A donor off centre in a square quantum well

An electron between hard walls at z = 0 and 1.5 has H = ½p² − 1/r, with r measured from z = 0.1875 on the axis, in effective atomic units. In the continuum, enclose E, the third level with L_z = 0, measured from (2/9)π².

Bounds are rounded outwards (lower ones down, upper ones up), with the costs Δ rounded down, and θ and the lowest K up. Percentages come from the printed bounds, and the one after “at most” is rounded up.

With ρ the distance in the plane, 1/r ≤ 1/ρ gives the two-dimensional level n = 5/2, E ≥ −2/25.

Subband n is sin(nπz/1.5). The next six subbands, 2, 3, 4, 5, 6 and 7, cost 3, 8, 15, 24, 35 and 48 times (2/9)π² more than the lowest, or at least Δ = 6.57, 17.5, 32.8, 52.6, 76.7 and 105. Hydrogen's ground state gives ⟨1/r⟩ ≤ √(2⟨K⟩) for the whole kinetic energy K. The ratio of that bound to K's excess over the threshold falls as K grows. So in the higher subbands it is greatest at their lowest K, about 8.78, where it's √17.56/6.57 ≤ θ = 0.64. So 0.36Δ is left after the attraction. Let V(ρ) be the elements of 1/r from the lowest subband, with V₁ the diagonal one. Keeping that subband alone, the planar well of depth V₁ bounds E from above. Completing a square with each higher subband's remaining cost gives the deeper well W = V₁ + ΣV²/(0.36Δ), which bounds it from below. The table shows three of the V. Its W sums five, unrounded, and charges the rest of the variance to the sixth Δ.
ρ | 1/ρ | V₁ | V to 2 | V to 3 | V to 4 | variance of 1/r | W | 0.99/ρ + 0.0009
0.06 | 16.7 | 2.61 | 1.8 | 1.3 | 0.89 | 6.5 | 4.36 | 16.5
0.1 | 10.0 | 2.37 | 1.4 | 0.85 | 0.50 | 3.2 | 3.38 | 9.90
0.2 | 5.00 | 2.00 | 0.91 | 0.36 | 0.14 | 0.99 | 2.37 | 4.95
0.5 | 2.00 | 1.36 | 0.33 | 0.028 | 4.9e-5 | 0.11 | 1.41 | 1.98
1 | 1.00 | 0.863 | 0.090 | −0.010 | 6.6e-4 | 0.0082 | 0.867 | 0.991
2 | 0.500 | 0.478 | 0.016 | −0.0036 | 7.9e-4 | 2.7e-4 | 0.478 | 0.496
4 | 0.250 | 0.247 | 0.0023 | −6.0e-4 | 1.6e-4 | 5.6e-6 | 0.247 | 0.248
8 | 0.125 | 0.125 | 2.9e-4 | −8.1e-5 | 2.3e-5 | 9.4e-8 | 0.125 | 0.125
20 | 0.0500 | 0.0500 | 1.9e-5 | −5.3e-6 | 1.5e-6 | 3.9e-10 | 0.0500 | 0.0504
30 | 0.0333 | 0.0333 | 5.6e-6 | −1.6e-6 | 4.5e-7 | 3.4e-11 | 0.0333 | 0.0339
The last column is proved to exceed W, so E ≥ −0.0009 − 0.99²/(2·2.5²) ≥ −0.0794. The mean squared separation along z is 2.25·(43/192 − 0.5/π²) ≈ 0.390, so far out V₁ ≈ 1/ρ − 0.195/ρ³.

Fine staircases put V₁'s level between −0.06160 and −0.06148, so E ≤ −0.06148. All the V² add up to the variance of 1/r in the lowest subband, so W's sum can stop after a few terms, with the remainder charged to the next Δ:
terms | next Δ | lower | gap/binding | seconds
0 | 6.57 | −0.06388 | 3.9% | 0.6
1 | 17.5 | −0.06333 | 3.0% | 0.6
2 | 32.8 | −0.06325 | 2.9% | 0.6
3 | 52.6 | −0.06323 | 2.8% | 0.6
5 | 105 | −0.06322 | 2.8% | 0.6
So one subband misses at most 2.9% of the binding energy, which is taken at the upper bound. The staircases' own error is 6.9% of the last gap.

The one-subband state has ⟨ρ⟩ ≈ 12.3 and ⟨V₁⟩ ≈ 0.114, and ⟨V²⟩/Δ is 0.0032/6.57 ≈ 4.9e-4 for 2, 7.6e-4/17.5 ≈ 4.3e-5 for 3, 3.2e-4/32.8 ≈ 9.8e-6 for 4, 1.2e-4/52.6 ≈ 2.3e-6 for 5 and 3.1e-5/76.7 ≈ 4.0e-7 for 6 (uncertified).

Scaling the whole geometry, with each E measured from its own subband:
width | θ | lower | upper | gap/binding
0.45 | 0.2 | −0.070506 | −0.070350 | 0.22%
0.9 | 0.39 | −0.066182 | −0.065689 | 0.75%
1.2 | 0.52 | −0.064340 | −0.063402 | 1.5%
1.5 | 0.64 | −0.06322 | −0.06148 | 2.8%
1.8 | over 0.75 | not tried | – | –